Weighted clusters for the SU(3) Heisenberg model on the trellis lattice, J = (1, 0.6, 1)

SU(3) spins, each with three colours, sit on the infinite trellis lattice (3³.4²). Its 2D cell has two sites (A1, A2), and A1(1,0) is A1 shifted by (1,0) cells. Each cell's five bonds form three symmetry classes:
class 1, J₁ = 1: A1–A1(1,0), A2–A2(1,0) (making chains)
class 2, J₂ = 0.6: A1–A2, A1–A2(1,0) (making chains)
class 3, J₃ = 1: A1–A2(0,1) (making dimers)
H = Σ J Pᵢⱼ counts each bond once. Pᵢⱼ swaps two sites' colours. Bound the ground-state energy per site, e.

Bounds are rounded outwards (lower ones down, upper ones up), and a tiny safety margin can shift even round values. Unless stated otherwise, gaps and percentages come from the printed numbers.

Let p₁, p₂, p₃ be the means of ⟨P⟩ over each class. Then e = p₁ + 0.6 p₂ + 0.5 p₃. The contents of Young diagrams with at most three rows show 2p₁ + p₂ + p₃ ≥ −2 on a four-arm star (A1, A2, A1(1,0), A1(−1,0), A2(0,1)) and 2p₁ + 2p₂ + p₃ ≥ −2 on a five-arm star (A1, A2, A1(1,0), A1(−1,0), A2(1,0), A2(0,1)). Multiplying by 0.4 and 0.1 and summing gives e ≥ −1.0000.

Any state bounds e from above. These repeat a unit along the given cell vectors, perhaps with commuting or disjoint gates on top, so that interval arithmetic can evaluate them on the infinite lattice.
optimized unit | repeated by | e ≤
six unentangled spins | (3,0) (1,−1) | 10⁻⁶
one 10-site and one 8-site cluster | (4,−1) (1,2) | −0.4150
one 10-site and one 8-site cluster joined by four 3-site and three 2-site gates | (5,−2) (2,1) | −0.5004

For Anderson's cluster bound, spread one cell's total couplings, 2 for p₁, 1.2 for p₂ and 1 for p₃, over the matching terms in a cluster, to make an operator W. Averaged over its symmetry copies, ⟨W⟩ = 2e in the ground state, so e ≥ λ/2 for its lowest eigenvalue λ. The weights can be tuned, and other terms added with weights that cancel over equivalent places, since neither changes that average. These are five of 38 clusters tried with tuned weights, each the best trade-off of bound and simplicity in its size range, except III, picked as a weaker contrast:
I, A1 with its five neighbours: A1, A2(0,1), A2, A2(1,0), A1(1,0), A1(−1,0)
II, A1 with its five neighbours and two further sites: A1, A2(0,1), A2, A2(1,0), A1(1,0), A1(−1,0), A2(1,1), A2(−1,1)
III, a square with four of its ten neighbours: A1, A1(1,0), A2(1,1), A2(0,1), A2, A1(1,1), A1(−1,1), A2(2,0)
IV, A1 with four of its five neighbours and four further sites: A1, A2, A2(1,0), A1(1,0), A1(−1,0), A2(−1,0), A2(2,0), A1(0,−1), A1(1,−1)
V, a triangle with six of its seven neighbours and two further sites: A1, A2, A2(1,0), A1(1,0), A1(−1,0), A2(−1,0), A2(2,0), A1(0,−1), A1(1,−1), A1(−1,−1), A1(2,−1)

The table has certified lower bounds on e, with the number of free weights in brackets. The gap is from a row's best bound to the best trial state's energy, relative to 1.2004, that state's depth below the infinite-temperature energy 0.7.
cluster | sites | bonds by class | equal weights | tuned weights | added pair terms | added three-site terms | gap | seconds
I | 6 | 3+4+1 | −1.1881 | −0.9036 (2) | none free | −0.9011 (4) | 33% | 0.3
II | 8 | 5+4+3 | −1.0016 | −0.8705 (4) | −0.8599 (7) | −0.8431 (18) | 29% | 1
III | 8 | 2+4+2 | −1.2576 | none free | none free | none free | 63% | 0.1
IV | 9 | 6+6+2 | −1.0052 | −0.8288 (5) | −0.7822 (9) | −0.7545 (25) | 21% | 3
V | 11 | 8+6+4 | −0.9395 | −0.7996 (7) | −0.7581 (17) | not run | 21% | 11
On IV, tuned weights close 35% of the gap from −1.0052, added pair terms 9.2% and added three-site terms 5.5%. The 6 sites of I beat the 8 of III by 0.3565.

Number the sites of V from 1 to 11. Each row's terms share its weight evenly.
for | terms | equal weight | mean in a ground state of that W | tuned weight
p₁ | 1–4, 1–5 | 0.5 | −0.476 | 0.268
p₁ | 2–3 | 0.25 | −0.067 | 0.768
p₁ | 2–6, 3–7 | 0.5 | −0.446 | 0.785
p₁ | 8–9 | 0.25 | −0.744 | 0.064
p₁ | 8–10, 9–11 | 0.5 | −0.629 | 0.115
p₂ | 1–2, 1–3 | 0.4 | −0.225 | 0.65
p₂ | 2–5, 3–4 | 0.4 | −0.800 | 0.455
p₂ | 4–7, 5–6 | 0.4 | −0.471 | 0.095
p₃ | 2–8, 3–9 | 0.5 | −0.090 | 0.848
p₃ | 6–10, 7–11 | 0.5 | −0.514 | 0.152
Equal weights let p₁ be −0.744 on 8–9 but −0.067 on the equivalent 2–3. Tuning gives these two terms the weights 0.064 and 0.77, and both means become −0.464 in a mixture of the tuned W's lowest states. For the Young diagrams [4,4,3], [5,3,3], [5,4,2], [6,3,2], [5,5,1], W's lowest levels are −1.5994, −1.5890, −1.5385, −1.4569, −1.3824, and no other sector goes below the least of them. With these rounded weights, interval Cholesky factorization proves W ≥ −1.5995, so e ≥ −0.7998. The table's −0.7996 comes from a separate certificate, with the weights tuned to seven decimals.

That optimum still tells apart operators that the lattice makes equivalent. Added terms equalize the sets (a), (b) and (c) in turn, each the best of up to four tried, using six of the ten further free weights.
set | added terms | mean just before its turn | weight
(a) | P on 2–7, 3–6 | 0.173 | 0.16
(a) | P on 4–5 | −0.368 | −0.103
(a) | P on 8–11, 9–10 | −0.089 | −0.057
(b) | P on 2–9, 3–8 | 0.564 | 0.092
(b) | P on 2–10, 3–11 | 0.594 | −0.029
(b) | P on 6–8, 7–9 | 0.223 | −0.063
(c) | P on 1–8, 1–9 | 0.322 | 0.007
(c) | P on 4–9, 5–8 | 0.410 | 0.026
(c) | P on 4–11, 5–10 | 0.118 | −0.033
The ten earlier weights are now 0.265, 0.723, 0.778, 0.098, 0.136, 0.664, 0.452, 0.084, 0.877, 0.123. With this rounding, W ≥ −1.5337, so e ≥ −0.7669, a gain of 0.0329. With unrounded weights, the three steps bring 67%, 25% and 8% of the gain. The table's −0.7581 comes from a separate certificate, with all 17 free weights tuned to seven decimals.

The best lower bound is the table's entry for IV with added three-site terms, whose certificate isn't printed. So −0.7545 ≤ e ≤ −0.5004, which is 0.5004 to 0.7545 below the unentangled state's 0. Diagonalizing 10 sites with periods (3,−1) (2,1) gives an uncertified −0.6531.
uncertified mean | optimum of cluster IV | best trial state | difference × coefficient in e
p₁ | −0.4496 | −0.4504 | −0.0008
p₂ | −0.2511 | 0.0609 | 0.1872
p₃ | −0.3085 | −0.1731 | 0.0677
The last column adds up to 0.2541, which is cluster IV's gap.

Retuning cluster IV, without added terms, at other values of J₃ gives these bounds, beside its uncertified means:
J₃ | e ≥ | p₁ | p₂ | p₃
0.25 | −0.7515 | −0.62 | −0.20 | −0.04
0.5 | −0.7655 | −0.59 | −0.22 | −0.16
0.75 | −0.7913 | −0.56 | −0.23 | −0.25
1.25 | −0.8786 | −0.45 | −0.25 | −0.45
1.5 | −0.9417 | −0.36 | −0.27 | −0.56
2 | −1.1090 | −0.19 | −0.27 | −0.76
Used as a trial state at another J₃, the original ground state has energy e + (0.5 p₃)(J₃ − 1), which can't be below that row's bound. Since e ≤ −0.5004, J₃ = 0.25 gives p₃ ≤ (−0.7515 + 0.5004)/(−0.375) ≤ 0.670.